Testing second-order perturbation theory for a three-term power-law potential in two dimensions

(a) A particle in two dimensions has H = −∇² + V with V = r²/2 − r/5 − 10/r (ħ²/2m = 1). E₀ is its lowest energy with angular momentum ℓ = 2. Let C be the energy through second order in P = r²/2 − r/5. First order is too high and the second-order term is negative, which suggests E₀ ≥ C. Prove or refute this.
(b) As in (a), with V = r²/2 − r/5 − 14/r and ℓ = 3.

Bounds are rounded outwards (lower ones down, upper ones up), and in the proof C is rounded towards E₀. Gaps and percentages come from the rounded numbers as printed.

(a) Writing ψ = r²e^(2iθ)f(r) makes f a radial function in 6 dimensions, with ∇²f = f″ + 5f′/r and weight r⁵.

Without P the state is φ = e^(−2r), at energy −4. Averaging over the normalized φ², ⟨rⁿ⁺¹⟩/⟨rⁿ⟩ = (n + 6)/4, so ⟨r⟩ = 3/2, ⟨r²⟩ = 21/8, ⟨r³⟩ = 21/4, ⟨r⁴⟩ = 189/16 and ⟨r⁵⟩ = 945/32. Then the first order is ⟨r²/2 − r/5⟩ = 21/16 − 3/10 = 81/80. The correction gφ solves −∇²g + 4g′ = −r²/2 + r/5 + 81/80, and matching powers gives g = −r³/24 − 27r²/320. The second order is
  ⟨g(P − 81/80)⟩ = ⟨−r⁵/48 − 13r⁴/384 + 189r³/3200 + 2187r²/25600⟩ = −315/512 − 819/2048 + 3969/12800 + 45927/204800 = −98469/204800
so C = −4 + 81/80 − 98469/204800 < −3.468.

For real W(r), integrating ‖f′ + Wf‖² by parts gives H = A†A + U, with A = d/dr + W and U = V + div W − W², where div W = W′ + 5W/r (it is enough to treat f that vanish near r = 0). As A†A ≥ 0, E₀ ≥ inf U, and a number lies under U if the difference can be written with no negative term. With W = br + a, U = (1/2 − b²)r² − (2ab + 1/5)r + 6b − a² + (5a − 10)/r, and inf U is largest near a = 2.00 and b = 0.238. For W = r/4 + 2,
  div W = 3/2 + 10/r and W² = r²/16 + r + 4
  U = 7r²/16 − 6r/5 − 5/2
  U + 10/3 = 7r²/16 − 6r/5 + 5/6 = (7/16)(r − 48/35)² + 11/1050 ≥ 0
so E₀ ≥ −10/3 > −3.334. That exceeds C, so the claim is true here.

Upper bound. The mean energy of any trial state is at least E₀. The state f = e^(−ar) has ⟨rⁿ⁺¹⟩/⟨rⁿ⟩ = (n + 6)/(2a), and kinetic energy a². So ⟨H⟩ = a² + 21/(4a²) − 3/(5a) − 4a, which has a minimum near a = 2.35, and a = 7/3 gives E₀ ≤ 49/9 + 27/28 − 9/35 − 28/3 = −4009/1260 < −3.181.

A more flexible state does better. Take f = (1 + 5r/2)φ with φ = e^(−3r), so that f′/φ = −15r/2 − 1/2. Averaging over the normalized φ², ⟨rⁿ⁺¹⟩/⟨rⁿ⟩ = (n + 6)/6, so ⟨1/r⟩ = 6/5, ⟨r⟩ = 1, ⟨r²⟩ = 7/6, ⟨r³⟩ = 14/9 and ⟨r⁴⟩ = 7/3. Then
  norm = ⟨25r²/4 + 5r + 1⟩ = 175/24 + 5 + 1 = 319/24
  kinetic = ⟨225r²/4 + 15r/2 + 1/4⟩ = 525/8 + 15/2 + 1/4 = 587/8
  potential = ⟨25r⁴/8 + 5r³/4 − r²/2 − 627r/10 − 50 − 10/r⟩ = 175/24 + 35/18 − 7/12 − 627/10 − 50 − 12 = −41777/360
and E₀ ≤ (587/8 − 41777/360)/(319/24) = −15362/4785 < −3.210.

So −3.334 ≤ E₀ ≤ −3.210, a gap of 2.3% of the kinetic energy (5.42). Numerically (uncertified) E₀ ≈ −3.2193. On the same scale the lower bound misses it by 2.1%, and the upper bounds −3.181 and −3.210 by 0.71% and 0.17%. C ≈ −3.4683 lies below the numerical E₀ by 4.6% of that scale.

(b) Writing ψ = r³e^(3iθ)f(r) makes f a radial function in 8 dimensions, with ∇²f = f″ + 7f′/r and weight r⁷.

Without P the state is φ = e^(−2r), at energy −4. Averaging over the normalized φ², ⟨rⁿ⁺¹⟩/⟨rⁿ⟩ = (n + 8)/4, so ⟨r⟩ = 2, ⟨r²⟩ = 9/2, ⟨r³⟩ = 45/4, ⟨r⁴⟩ = 495/16 and ⟨r⁵⟩ = 1485/16. Then the first order is ⟨r²/2 − r/5⟩ = 9/4 − 2/5 = 37/20. The correction gφ solves −∇²g + 4g′ = −r²/2 + r/5 + 37/20, and matching powers gives g = −r³/24 − 37r²/320. The second order is
  ⟨g(P − 37/20)⟩ = ⟨−r⁵/48 − 19r⁴/384 + 481r³/4800 + 1369r²/6400⟩ = −495/256 − 3135/2048 + 1443/1280 + 12321/12800 = −70371/51200
so C = −4 + 37/20 − 70371/51200 < −3.524.

For real W(r), integrating ‖f′ + Wf‖² by parts gives H = A†A + U, with A = d/dr + W and U = V + div W − W², where div W = W′ + 7W/r (it is enough to treat f that vanish near r = 0). With W = a, U = r²/2 − r/5 − a² + (7a − 14)/r, and inf U is largest near a = 2.39. For W = 5/2,
  div W = 35/(2r) and W² = 25/4
  U = r²/2 − r/5 − 25/4 + 7/(2r)
  r(U + 25/8) = r³/2 − r²/5 − 25r/8 + 7/2 = (r − 3/2)²(r/2 + 11/16) + (49/80)(r − 25/14)² ≥ 0
so E₀ ≥ −25/8 = −3.125. That exceeds C, so the claim is true here.

Upper bound. Take f = φ = r^(2/3) e^(−3r), so that f′/φ = 2/(3r) − 3. Averaging over the normalized φ², ⟨rⁿ⁺¹⟩/⟨rⁿ⟩ = (3n + 28)/18, so ⟨1/r²⟩ = 162/275, ⟨1/r⟩ = 18/25, ⟨r⟩ = 14/9 and ⟨r²⟩ = 217/81. Then
  kinetic = ⟨9 − 4/r + 4/(9r²)⟩ = 9 − 72/25 + 72/275 = 351/55
  potential = ⟨r²/2 − r/5 − 14/r⟩ = 217/162 − 14/45 − 252/25 = −36659/4050
and E₀ ≤ 351/55 − 36659/4050 < −2.669.

So −3.125 ≤ E₀ ≤ −2.669, a gap of 7.4% of the kinetic energy (6.15). Numerically (uncertified) E₀ ≈ −2.6851. On the same scale the lower bound misses it by 7.2%, and the upper by 0.26%. C ≈ −3.5244 lies below the numerical E₀ by 14% of that scale.